Three proposed lower bounds for masses 5, 1 and ∞ and charges −1, −3/2 and 8

In the 3D continuum (ħ = 1), three particles with masses 5, 1 and ∞ and charges −1, −3/2 and 8 have
H = p₁²/10 + p₂²/2 + 3/(2r₁₂) − 8/r₁₃ − 12/r₂₃.
E is the bottom of the spectrum, with particle 3 fixed.
Test these claims.
(a) 1/r₁₂ ≥ 1/(r₁₃ + r₂₃) ≥ (1/r₁₃ + 1/r₂₃)/4 lowers both attractions by 3/8, so E ≥ −5·(61/8)²/2 − (93/8)²/2.
(b) In exp(−40r₁₃ − 12r₂₃), H has a mean of −215.696 and a variance of 214.5. The continuum starts at −160, so by Temple's inequality E ≥ −215.696 − 214.5/(215.696 − 160).
(c) Particle 1 has at least −160, and screens particle 2's attraction from 12 to 21/2, so E ≥ −160 − 1·(21/2)²/2.

Final and intermediate bounds are rounded outwards (lower ones down, upper ones up) unless marked otherwise, with their coefficients rounded in the safe direction and a claim's variance up. The gap comes from the printed bounds.

1. A trial state. Any state's mean energy bounds E from above. Put r₁₂ = x + y, r₁₃ = x + z, r₂₃ = y + z, with volume r₁₂r₁₃r₂₃ dx dy dz. For the weight exp(−αx − βy − γz), let Π = αβγ. In units of 1/Π³, the overlap (the integral of 1) is 2(α + β + γ)(αβ + αγ + βγ) − 4Π, and the integral of 1/r₁₂ is 2α²β² + (α + β + γ)Π. By parts, ψ = e^(−F) has ⟨p²⟩ = ⟨∇²F⟩/2. Take ψ = exp(−11r₁₃/2 − 3r₂₃/2).
ψ² has (α, β, γ) = (11, 3, 14), Π = 462 and overlap 2·28·229 − 4·462 = 10976. 1/r₁₂ gives 2·33² + 12936 = 15114, 1/r₁₃ gives 2·154² + 12936 = 60368 and 1/r₂₃ gives 2·42² + 12936 = 16464.
Then p₁² gives (11/2)·60368 = 332024 and p₂² gives (3/2)·16464 = 24696. The kinetic energy is 0.1·332024 + (1/2)·24696 = 45550.4 and the net attraction is −(3/2)·15114 + 8·60368 + 12·16464 = 657841.
Multiplying the exponents by λ gives ⟨H⟩ ≤ 4.15λ² − 59.9344λ. At λ ≈ 7.221, E ≤ −59.9344²/(4·4.15) ≤ −216.39.

2. A bound that holds. Without 3/(2r₁₂) the ground state is exp(−40r₁₃ − 12r₂₃), at −160 − 72 = −232, and the next level is 54 higher. The bare ground state has ⟨r₁₂⟩ = 3/80 + 3/24 − (3·40² + 7·40·12 + 3·12²)/(2·52³) ≤ 0.1320, so by Cauchy–Schwarz 3/(2r₁₂) is at least (3/2)/0.1320 times its projector. That lifts this one state and leaves the next level where it is.
E ≥ −232 + min((3/2)/0.1320, 54) = −2427/11 ≥ −220.64.

3. The claims.
(a) comes to −212.93 (rounded down), and is false: the trial state lies at least 3.46 below it. The second inequality is reversed: at the radii 1/40 and 1/6 its sides are 5.22 and 11.5.
(b) comes to about −219.55, which the bounds here don't decide. The argument fails. Temple needs a lower bound on the second level, and the tail −21/(2r) puts infinitely many levels below −160. Dropping the repulsion proves only that the second level is at least −178.
(c) comes to −215.13 (rounded down), and is false: the trial state lies at least 1.26 below it. By Newton's theorem 3/(2r₂₃) is the most that a spherical cloud can repel, so this is an upper bound.

Result: −220.64 ≤ E ≤ −216.39. The gap is 2.0% of the trial state's total binding, 216.39.